Weighted clusters for the transverse-field Ising antiferromagnet on the J₁–J₂–J₃ honeycomb lattice, J = (1, 0.6, 1), h = 2

Spins 1/2 with Pauli matrices X, Y, Z sit on the infinite J₁–J₂–J₃ honeycomb lattice. Its 2D cell has two sites (A1, A2), and A2(−1,0) is A2 shifted by (−1,0) cells. Each cell's twelve bonds form three symmetry classes:
class 1, J₁ = 1: A1–A2, A1–A2(−1,0), A1–A2(0,−1) (first neighbours, making a connected net)
class 2, J₂ = 0.6: A1–A1(1,0), A1–A1(0,1), A1–A1(1,−1), A2–A2(1,0), A2–A2(0,1), A2–A2(1,−1) (second neighbours, making separate nets)
class 3, J₃ = 1: A1–A2(1,−1), A1–A2(−1,1), A1–A2(−1,−1) (third neighbours, making separate nets)
H = Σ J ZᵢZⱼ − h Σ Xᵢ counts each bond once, with h = 2. Bound the ground-state energy per site, e.

Bounds are rounded outwards (lower ones down, upper ones up). Unless stated otherwise, gaps and percentages come from the printed numbers.

Let z₁, z₂, z₃ be the means of ⟨ZZ⟩ over each class and x that of ⟨X⟩ over the sites. Then e = 1.5 z₁ + 1.8 z₂ + 1.5 z₃ − 2x. A site's X term anticommutes with its half of its bonds, of norm 4.8. Their squares add, so e ≥ −√(2² + 4.8²) ≥ −5.2000.

Any state bounds e from above. These repeat a unit along the given cell vectors, perhaps with commuting or disjoint gates on top, so that interval arithmetic can evaluate them on the infinite lattice.
optimized unit | repeated by | e ≤
four unentangled spins | (1,0) (1,−2) | −2.225 + 10⁻⁶
four spins with 24 commuting gates exp(−iθSᶻSᶻ), one a bond, in local axes | (1,0) (1,−2) | −2.2849
one 16-site cluster | (3,−2) (1,2) | −2.2614
one 16-site cluster joined by four 4-site gates | (2,0) (2,−4) | −2.2813

For Anderson's cluster bound, spread one cell's total couplings, 3 for z₁, 3.6 for z₂, 3 for z₃ and −4 for x, over the matching terms in a cluster, to make an operator W. Averaged over its symmetry copies, ⟨W⟩ = 2e in the ground state, so e ≥ λ/2 for its lowest eigenvalue λ. The weights can be tuned, and other terms added with weights that cancel over equivalent places, since neither changes that average. These are six of 50 clusters tried with tuned weights, each the best trade-off of bound and simplicity in its size range, except IV, picked as a weaker contrast:
I, A1 with four of its twelve neighbours: A1, A2(−1,0), A2(0,−1), A1(−1,0), A1(0,−1)
II, a 6-site simplex: A1, A2, A1(1,0), A2(0,−1), A1(1,−1), A2(1,−1)
III, a 5-site simplex with four of its 19 neighbours: A1, A2, A1(1,0), A2(0,−1), A2(1,−1), A1(1,−1), A1(0,1), A1(1,1), A1(−1,1)
IV, a class-2 triangle with six of its 19 neighbours: A1, A1(1,0), A1(0,1), A2(1,0), A2(−1,0), A2(0,1), A2(0,−1), A2(1,−1), A2(−1,1)
V, a tetrahedron with seven of its 20 neighbours: A1, A2, A1(1,0), A1(1,−1), A1(0,1), A2(0,1), A2(−1,1), A2(1,0), A2(−1,0), A1(1,1), A1(−1,1)
VI, a square with eight of its 24 neighbours: A1, A1(1,0), A2(0,1), A2(−1,1), A2, A1(0,1), A1(1,−1), A2(−1,2), A2(1,0), A2(−1,0), A1(1,1), A1(−1,1)

The table has certified lower bounds on e, with the number of free weights in brackets. The gap is from a row's best bound to the best trial state's energy, relative to that energy's magnitude, 2.2849.
cluster | sites | bonds by class | equal weights | tuned weights | added pair terms | added three-site terms | gap | seconds
I | 5 | 4+4+2 | −2.7138 | −2.6155 (5) | −2.5854 (11) | −2.5788 (34) | 13% | 0.1
II | 6 | 6+6+3 | −2.5788 | none free | none free | none free | 13% | <0.1
III | 9 | 7+12+5 | −2.6563 | −2.4755 (16) | −2.4118 (47) | not run | 5.6% | 2
IV | 9 | 6+9+6 | −2.6794 | −2.5572 (3) | −2.5492 (7) | −2.5472 (21) | 11% | 0.7
V | 11 | 11+16+7 | −2.5689 | −2.4323 (22) | −2.3953 (78) | not run | 4.8% | 10
VI | 12 | 11+18+8 | −2.5517 | −2.4252 (12) | −2.3940 (45) | not run | 4.8% | 10
On VI, tuned weights close 47% of the gap from −2.5517 and added pair terms 12%.

Number the sites of VI from 1 to 12. Each row's terms share its weight evenly.
for | terms | equal weight | mean in a ground state of that W | tuned weight
z₁ | 1–5, 2–5, 3–6, 4–6 | 12/11 | −0.011 | 0.96
z₁ | 1–10, 2–9, 3–11, 4–12 | 12/11 | −0.145 | 0.72
z₁ | 5–6 | 3/11 | 0.025 | 0.74
z₁ | 9–11, 10–12 | 6/11 | −0.083 | 0.58
z₂ | 1–2, 3–4 | 0.4 | −0.369 | 0.04
z₂ | 1–6, 2–6, 3–5, 4–5 | 0.8 | −0.028 | 1.14
z₂ | 1–7, 2–7, 3–8, 4–8 | 0.8 | −0.097 | 0.16
z₂ | 1–12, 2–11, 3–9, 4–10 | 0.8 | 0.027 | 0.73
z₂ | 5–9, 5–10, 6–11, 6–12 | 0.8 | −0.064 | 1.53
z₃ | 1–4, 2–3 | 0.75 | −0.481 | 0.15
z₃ | 5–7, 6–8 | 0.75 | −0.509 | 0.6
z₃ | 5–11, 5–12, 6–9, 6–10 | 1.5 | −0.458 | 2.25
x | 1, 2, 3, 4 | −4/3 | 0.796 | −0.02
x | 5, 6 | −2/3 | 0.688 | −2.76
x | 7, 8 | −2/3 | 0.827 | −0.25
x | 9, 10, 11, 12 | −4/3 | 0.838 | −0.97
Equal weights let z₂ be −0.369 on 1–2 but 0.027 on the equivalent 1–12. Tuning gives these two terms the weights 0.020 and 0.18, and both means become −0.147 in a mixture of the tuned W's lowest states. With these rounded weights, interval Cholesky factorization proves W ≥ −4.8508, so e ≥ −2.4254. The table's −2.4252 comes from a separate certificate, with the weights tuned to seven decimals.

That optimum still tells apart operators that the lattice makes equivalent. Added terms equalize the sets (a), (b) and (c) in turn, each the best of up to four tried, using nine of the 33 further free weights.
set | added terms | mean just before its turn | weight
(a) | Y₁Y₄, Y₂Y₃ | 0.340 | 0.081
(a) | Y₆Y₈, Y₅Y₇ | 0.145 | −0.292
(a) | Y₆Y₉, Y₆Y₁₀, Y₅Y₁₁, Y₅Y₁₂ | 0.217 | 0.211
(b) | Y₁Y₂, Y₃Y₄ | 0.094 | 0.02
(b) | Y₁Y₆, Y₄Y₅, Y₃Y₅, Y₂Y₆ | 0.106 | −0.097
(b) | Y₁Y₇, Y₄Y₈, Y₂Y₇, Y₃Y₈ | 0.111 | 0.014
(b) | Y₂Y₁₁, Y₃Y₉, Y₄Y₁₀, Y₁Y₁₂ | 0.175 | 0.245
(b) | Y₅Y₉, Y₆Y₁₁, Y₅Y₁₀, Y₆Y₁₂ | 0.101 | −0.182
(c) | Y₁Y₅, Y₂Y₅, Y₃Y₆, Y₄Y₆ | 0.082 | −0.44
(c) | Y₁Y₁₀, Y₂Y₉, Y₃Y₁₁, Y₄Y₁₂ | 0.137 | 0.155
(c) | Y₅Y₆ | 0.118 | 0.207
(c) | Y₉Y₁₁, Y₁₀Y₁₂ | 0.101 | 0.078
The 16 earlier weights are now 0.678, 0.913, 0.782, 0.627, 0.05, 1.208, −0.09, 0.916, 1.516, 0.291, 0.241, 2.468, −0.275, −2.737, −0.03, −0.958. With this rounding, W ≥ −4.8001, so e ≥ −2.4001, a gain of 0.0253. With unrounded weights, the three steps bring 63%, 20% and 17% of the gain. The table's −2.3940 comes from a separate certificate, with all 45 free weights tuned to seven decimals.

The best lower bound is the table's entry for VI with added pair terms, whose certificate isn't printed. So −2.3940 ≤ e ≤ −2.2849, which is 0.0599 to 0.1690 below the unentangled state's −2.225. Diagonalizing 16 sites with periods (3,−2) (1,2) gives an uncertified −2.3050.
uncertified mean | optimum of cluster VI | best trial state | difference × coefficient in e
z₁ | 0.0302 | 0.0943 | 0.0962
z₂ | −0.1216 | −0.1438 | −0.0400
z₃ | −0.3903 | −0.4418 | −0.0773
x | 0.8175 | 0.7524 | 0.1302
The last column adds up to 0.1091, which is cluster VI's gap.

Retuning cluster V, without added terms, at other values of h gives these bounds, beside its uncertified means:
h | e ≥ | z₁ | z₂ | z₃ | x
0.5 | −1.6399 | 0.32 | −0.32 | −0.97 | 0.16
1 | −1.7743 | 0.27 | −0.28 | −0.84 | 0.40
1.5 | −2.0489 | 0.12 | −0.20 | −0.56 | 0.69
2.5 | −2.8623 | −0.02 | −0.12 | −0.27 | 0.89
3 | −3.3136 | −0.04 | −0.10 | −0.21 | 0.92
4 | −4.2483 | −0.05 | −0.08 | −0.15 | 0.95
Used as a trial state at another h, the original ground state has energy e + (−x)(h − 2), which can't be below that row's bound. Since e ≤ −2.2849, h = 4 gives x ≤ (−4.2483 + 2.2849)/(−2) ≤ 0.982 and h = 1 gives x ≥ (−1.7743 + 2.2849)/1 ≥ 0.510.